Lowest level of a polyomino of 19 squares with attractive walls

· A B · · ·
· C D E F G
H I J K L M
N O P Q · ·
· R S · · ·

In the union of these 19 unit squares, a particle has the energy ∫|∇ψ|² + ∮αψ², so that ∂ψ/∂n + αψ = 0 on the boundary. Here α = −2 on every wall. Bound the lowest eigenvalue λ, in the continuum. Where is the coarse lower bound's slack?

Bounds are rounded outwards (lower ones down, upper ones up). Gaps come from the printed bounds.

A constant ψ gives λ ≤ (−2×22)/19 = −44/19. Along a straight run of squares, the energy per unit probability is at least the lowest level of an interval with the same length and end coefficients.

direction | runs | length | α at the ends | level ≥
along x | AB, RS | 2 | −2, −2 | −4.2657
along x | CDEFG | 5 | −2, −2 | −4.0008
along x | HIJKLM | 6 | −2, −2 | −4.0001
along x | NOPQ | 4 | −2, −2 | −4.0054
along y | ACIOR, BDJPS | 5 | −2, −2 | −4.0008
along y | EKQ | 3 | −2, −2 | −4.0388
along y | FL, GM, HN | 2 | −2, −2 | −4.2657

No square's two runs are cheaper than N's, so slicing gives λ ≥ −8.2711.

From above, try a piecewise bilinear ψ with these corner values:

· 0 0 0 · · ·
· 0 0 0 0 1 9
0 0 0 0 0 0 2
0 0 0 0 0 1 9
0 0 0 0 0 · ·
· 0 0 0 · · ·

Summed over A to S, ∫|∇ψ|² = (0 + 0 + 0 + 0 + 0 + 4 + 282 + 0 + 0 + 0 + 0 + 4 + 282 + 0 + 0 + 0 + 0 + 0 + 0)/6 = 286/3 and ∫ψ² = (0 + 0 + 0 + 0 + 0 + 4 + 456 + 0 + 0 + 0 + 0 + 4 + 456 + 0 + 0 + 0 + 0 + 0 + 0)/36 = 230/9. The integral of ψ² is 130 where α = −2. So λ ≤ −741/115 ≤ −6.443.

Hersch's method gives each shared edge its own number p, and adds p∫ψ² over that edge to the energy on one side and −p∫ψ² on the other, which changes nothing in total. Each square then separates into intervals with these Robin coefficients at their ends (α at walls), and λ is at least the lowest square's level. The table gives each interval's two coefficients and its ground state, with rounded constants and coordinates measured within the square, and adds up the exact levels, each rounded down.

square | x ends: ground state | y ends: ground state | level ≥
A | (−2, 0.017): cosh(2.06(1−x) + 0.0082) | (1.953, −2): cosh(2.00y + 2.2) | −4.2617 − 4.0036 = −8.2653
B | (−0.017, −2): cosh(2.07x − 0.0082) | (2.062, −2): sinh(2.00y + 2.1) | −4.2697 − 3.9955 = −8.2652
C | (−2, 0.029): cosh(2.06(1−x) + 0.014) | (0.398, −1.953): cosh(2.00y + 0.20) | −4.2589 − 4.0051 = −8.2640
D | (−0.029, −1.905): cosh(1.98x − 0.015) | (1.072, −2.062): cosh(2.08y + 0.57) | −3.9249 − 4.3373 = −8.2622
E | (1.905, −1.967): cosh(1.97x + 2.1) | (−0.444, −2): cosh(2.10y − 0.22) | −3.8741 − 4.3904 = −8.2645
F | (1.967, −2): cosh(2.00x + 2.4) | (0.02, −2): cosh(2.06y + 0.0097) | −4.0025 − 4.2610 = −8.2635
G | (2, −2): exp(2x) | (0.002, −2): cosh(2.07y + 0.00097) | −4.0000 − 4.2652 = −8.2652
H | (−2, 2.794): sinh(1.99(1−x) + 0.89) | (−0.197, −2): cosh(2.08y − 0.095) | −3.9497 − 4.3155 = −8.2652
I | (−2.794, −0.206): cosh(2.82(1−x) − 0.073) | (0.164, −0.398): cosh(0.569y + 0.30) | −7.9367 − 0.3241 = −8.2608
J | (0.206, −2.228): cosh(2.27x + 0.091) | (−1.388, −1.072): cosh(1.77(1−y) − 0.70) | −5.1445 − 3.1174 = −8.2619
K | (2.228, −2.951): cosh(2.95x + 0.98) | (0.066, 0.444): cos(0.677y − 0.097) | −8.7217 + 0.4588 = −8.2629
L | (2.951, −2.012): sinh(2.00x + 0.82) | (−2, −0.02): cosh(2.07(1−y) − 0.0097) | −3.9912 − 4.2704 = −8.2616
M | (2.012, −2): sinh(2.00x + 2.9) | (−2, −0.002): cosh(2.07(1−y) − 0.00097) | −3.9992 − 4.2661 = −8.2653
N | (−2, 1.494): cosh(2.01(1−x) + 0.96) | (−2, 0.197): cosh(2.05(1−y) + 0.096) | −4.0426 − 4.2227 = −8.2653
O | (−1.494, 0.137): cosh(1.60(1−x) + 0.086) | (−2.342, −0.164): cosh(2.39(1−y) − 0.069) | −2.5607 − 5.7015 = −8.2622
P | (−0.137, −2.231): cosh(2.28x − 0.060) | (−1.734, 1.388): cosh(1.75(1−y) + 1.1) | −5.2160 − 3.0489 = −8.2649
Q | (2.231, −2): sinh(2.00x + 1.4) | (−2, −0.066): cosh(2.07(1−y) − 0.032) | −3.9836 − 4.2815 = −8.2651
R | (−2, −0.095): cosh(2.07(1−x) − 0.046) | (−2, 2.342): sinh(1.99(1−y) + 1.3) | −4.2888 − 3.9763 = −8.2651
S | (0.095, −2): cosh(2.06x + 0.046) | (−2, 1.734): cosh(2.01(1−y) + 1.3) | −4.2442 − 4.0211 = −8.2653

Hence λ ≥ −8.2653, set by A, M, N and S. Subdividing tightens this. Each row below uses the optimal p on its grid for the lower bound, and Rayleigh–Ritz with piecewise biquadratic functions for the upper one. Graded parts grow as 1:3:5:… from both ends.

parts per side | numbers p | functions | lower | upper | gap/(−upper) | time
1 | 27 | 99 | −8.2652 | −8.1551 | 1.4% | 6 ms
2 equal | 130 | 349 | −8.2651 | −8.2554 | 0.12% | 10 ms
4 graded | 564 | 1305 | −8.2651 | −8.2631 | 0.024% | 40 ms
8 graded | 2344 | 5041 | −8.26500 | −8.26484 | 0.0019% | 0.2 s
16 graded | 9552 | 19809 | −8.264987 | −8.264975 | 0.00015% | 1.0 s

With undivided squares, the best p makes all 19 levels equal, and their Lagrange multipliers act as probabilities. On the best trial state the 19 inequalities have a total slack of −8.264975 − (−8.2652) ≈ 0.00023. The shares, uncertified, are:

square | multiplier | trial probability | slack
G | 49.1% | 49.1% | 2.9%
M | 49.0% | 48.9% | 2.9%
F | 0.9% | 0.9% | 0.6%
L | 0.9% | 0.9% | 28.6%
Q | <0.1% | 0.1% | 12.6%
E | <0.1% | <0.1% | 4.4%
K | <0.1% | <0.1% | 46.0%
the other twelve together | 0.1% | 0.1% | 2.0%